The Hartree–Fock weight in 2-thiouracil, from energy moments

2-Thiouracil, C₄H₄N₂OS, is the planar ring NH–C(S)–NH–C(O)–CH–CH, numbered 1 to 6 in that order, with S7 on C2 and O8 on C4. The ring atoms lie on a circle in the yz plane, with z pointing from its centre to N1 and numbers increasing from +z towards +y, and outside bonds are radial. It has N1–C2 = 1.37, C2–N3 = 1.37, N3–C4 = 1.40, C4–C5 = 1.47, C5–C6 = 1.36, C6–N1 = 1.37, C2–S7 = 1.67, C4–O8 = 1.22, N–H = 1.01 and C–H = 1.09 Å. Ĥ is the Coulomb Hamiltonian of 10 π electrons (56 more are frozen) in 8 orbitals: π₁² π₂² π₃² π₄² π₅² of Hartree–Fock (RHF) in cc-pVDZ, and the 3 virtual π combinations closest to the STO-3G space. Its rounded integrals define a finite-basis problem, not the continuum one. Energies are in mEh, with totals counted from E(RHF) = −735.139 Eh. The Fock levels are π₁ −659, π₂ −567 (33% on N1), π₃ −495 (32% on N3), π₄ −388, π₅ −329 (63% on S7), π₆ 166 (31% on C6), π₇ 187 (33% on C2) and π₈ 368 (31% on C4). Percentages are uncertified weights of orbitals on atoms and, below, of vectors in excitations i → a of the RHF determinant (only the largest are listed).

ψ is the lowest of 1176 ¹A′ states (in Cs), with energy E₀. Bound w = |⟨Φ|ψ⟩|², for the RHF determinant Φ, from its Lanczos coefficients a_k (diagonal) and b_k, which encode its energy moments, and a sharp floor under the second level. Bounds are rounded outwards. Widths are taken from the printed bounds; other table entries, intermediate steps and diagnostics use unrounded values.

As exceptions, (V/D)², the share of the variance and the share of the slack come from the printed numbers.

The second ¹A′ level (55% π₅ → π₆), rounded down, is β = 211. A verified Cholesky factorization of Ĥ − β plus a rank-one term proves that only ψ lies below it (this step needs the whole matrix, and is not timed below). So w is Φ's whole weight below 211. These are the heaviest excitations in ψ, each with the norm V and mean energy D of its part of ĤΦ, and the first-order weight (V/D)² (all uncertified):
excitation | coupling V | energy D | (V/D)² | weight in ψ
π₃ π₄ → π₆ π₈ | 60 | 1110 | 0.0029 | 0.0053
π₄² → π₆² | 47 | 712 | 0.0044 | 0.0049
π₄ π₅ → π₆ π₈ | 45 | 995 | 0.0020 | 0.0037
π₃² → π₆² | 47 | 915 | 0.0026 | 0.0026
π₄² → π₇² | 42 | 797 | 0.0028 | 0.0024

Their V² make up 21% of the variance, b₁² = 235.42². With a₁ = 0, Cantelli's inequality gives w ≥ 211²/(211² + 235.42²) ≈ 0.445. Next, a₂ = 970.79, so the Ritz values are 485.395 ∓ √(485.395² + 235.42²) = −54.08 and 1024.87. As E₀ is below the first, averaging (Ĥ − 1024.87)² in Φ gives w ≤ (235.42² + 1024.87²)/1078.95² ≈ 0.950 (Gauss). For the other side, the pivots of the Lanczos matrix minus β start from d₁ = −211, with d₂ = 970.79 − 211 + 235.42²/211 = 1022.5. Closing the chain with a* = β + b₂²/d₂ = 211 + 400.37²/1022.5 = 367.8 makes β an eigenvalue, with the levels −80, 211 and 1207.6 (Gauss–Radau) and the lowest eigenvector (1, −0.3398, 0.3038). No spectrum with these moments has less weight below β (Chebyshev–Markov–Stieltjes), so w ≥ 1/(1 + 0.3398² + 0.3038²) ≈ 0.827.

Repeating this for 9 steps (11 ms to find a_k and b_k), the lowest levels also enclose E₀ (Lehmann, Ritz). The last column uses the uncertified w = 0.92663:
k | a_k | b_k | d_k | a* | E₀ ≥ | E₀ ≤ | w ≥ | w ≤ | width/(1 − w)
1 | 0 | 235 | −211 | −52 | −262.7 | 0 | 0.445 | 1 | 7.6
2 | 971 | 400 | 1022 | 368 | −80.0 | −54.0 | 0.827 | 0.950 | 1.7
3 | 1494 | 664 | 1127 | 602 | −64.7 | −59.7 | 0.904 | 0.936 | 0.44
4 | 1664 | 866 | 1062 | 917 | −62.5 | −61.0 | 0.919 | 0.931 | 0.16
5 | 2059 | 912 | 1142 | 940 | −61.87 | −61.41 | 0.9241 | 0.9284 | 0.059
6 | 2024 | 946 | 1084 | 1036 | −61.71 | −61.55 | 0.9256 | 0.9274 | 0.025
7 | 2237 | 989 | 1201 | 1026 | −61.650 | −61.599 | 0.92629 | 0.92693 | 0.0087
8 | 2109 | 936 | 1083 | 1020 | −61.633 | −61.616 | 0.92651 | 0.92675 | 0.0033
9 | 2064 | 947 | 1044 | 1070 | −61.6273 | −61.6216 | 0.926586 | 0.926677 | 0.0012

At k = 3, 71% of the slack is in the lower bound, whose spectrum puts 0.045 at 211. The true second level has 1.4×10⁻⁶, and the heaviest excited levels have 0.0068 at 388 (32% π₃ → π₆), 0.0032 at 832 (6.1% π₁ π₄ → π₆ π₇) and 0.0071 at 968 (6.2% π₂ π₃ → π₇²), uncertified. Lowering β to 75 or −7 would leave w ≥ 0.841 or 0.570. Knowing E₀ = −61.62 would give Eckart's w ≥ 211/272.62 ≈ 0.773, and Gordon's w ≤ 1/(1 + (61.62/235.42)²) ≈ 0.936, and then [0.911, 0.930] at k = 2, [0.9235, 0.9275] at k = 3 and [0.9256, 0.9270] at k = 4.